Ising tree of six spins with a mode that reaches two spins

With Pauli matrices X, Y, Z, and no cut-off on the quanta, whose energy is the unit,
H = h + a†a + gV(a + a†), g = 1,
h = 0.5(X₁ + X₂ + X₃ + X₄ + X₅ + X₆) − 0.5(Z₁Z₂ + Z₂Z₃ + Z₃Z₄ + Z₃Z₆ + Z₄Z₅),
V = Z₃ + Z₆.
Enclose the lowest energy E.

Bounds are rounded outwards (lower ones down, upper ones up). Gaps come from the printed numbers.

h has the lowest level −3.661. With |A|² = A†A, dropping |a + gV|² leaves h − V² ≥ −7.357, where
V² = 2 + 2Z₃Z₆.
The bound ignores the commutators
C = [h, V] = −i(Y₃ + Y₆),
D = [V, C] = −2(X₃ + X₆),
C†C = 2 + 2Y₃Y₆.

Eigenstates have ⟨[H, Va]⟩ = ⟨(C − V)a − gV²⟩ = 0. Adding cg times this and its adjoint turns the square into |a + g(1 − c)V − gcC|², and leaves h − g²[(1 + c²)V² − c(1 − c)D + c²C†C]. Its lowest level, a lower bound on E for any c, is at least −7.340 at c = 0.02, −7.334 at 0.03, −7.327 at 0.05, −7.335 at 0.1 and −7.396 at 0.15 (near the best of eleven values tried, 20 ms in all). For c = 0.05 the operator is
h − 1.0025V² + 0.0475D − 0.0025C†C = −2.01 + 0.5(X₁ + X₂ + X₄ + X₅) + 0.405(X₃ + X₆) − 0.5(Z₁Z₂ + Z₂Z₃ + Z₃Z₄ + Z₄Z₅) − 0.005Y₃Y₆ − 2.505Z₃Z₆.

The adiabatic bound works with the coordinate q = (a + a†)/2 instead. The zero-point energy of an oscillator of frequency κ gives a†a ≥ (1 − κ²)q² − (1 − κ)/2, and what is left can be minimized at each q. The lowest level of h + 2qV is concave in q, so it lies above its chords, and its slope is at most 4 in size. At q = 0, ±0.4, …, ±2.4 it is at least −3.662, −4.989, −6.536, −8.11, −9.694, −11.284, −12.877. With κ = 0.05 the worst piece is −3.334 − 3.975q + 0.9975q² − 0.475, at q ≈ 1.992, so E ≥ −7.770. A finer and wider grid gives −7.769 at κ = 0.05, and a coherent state at q = 2 gives E ≤ −7.283.

Ritz gives −4.959 with 1 quantum, −5.779 with 2, −6.676 with 4, −7.226 with 8 and −7.285953 with 16. From below, E ≥ x if every 64×64 pivot Fₙ = h + n − x − (n + 1)g²VFₙ₊₁⁻¹V is positive, where a completed square shows Fₙ ≥ n/2 for large n. With that and Ritz at 36 quanta, E is in [−7.2859636, −7.2859635] (0.2 s). Relative to the shift from h's level (≈ 3.62) the gaps are 2.0% (square), 1.1% (commutator) and 13% (adiabatic).

uncertified means | h | V² | D | C†C
lowest level at c = 0 | −3.45 | 3.91 | 1.01 | 1.19
at c = 0.05 | −3.41 | 3.94 | 0.80 | 1.25
Ritz state, with ⟨a†a⟩ ≈ 4.0 | −3.33 | 3.98 | 0.43 | 2.00

As g varies, with the lower bounds on the left:
g | square | commutator (c) | adiabatic (κ) | E | coherent state
0.25 | −3.861 | −3.846 (0.2) | −4.044 (0.6) | [−3.816, −3.815] | −3.739
0.5 | −4.505 | −4.470 (0.15) | −4.809 (0.25) | [−4.402, −4.401] | −4.371
0.75 | −5.665 | −5.628 (0.1) | −6.036 (0.1) | [−5.570, −5.569] | −5.562
1 | −7.357 | −7.327 (0.05) | −7.769 (0.05) | [−7.286, −7.285] | −7.283
1.5 | −12.297 | −12.278 (0.03) | −12.755 (0.05) | [−12.258, −12.257] | −12.257
2 | −19.271 | −19.259 (0.02) | −19.747 (0) | [−19.248, −19.247] | −19.246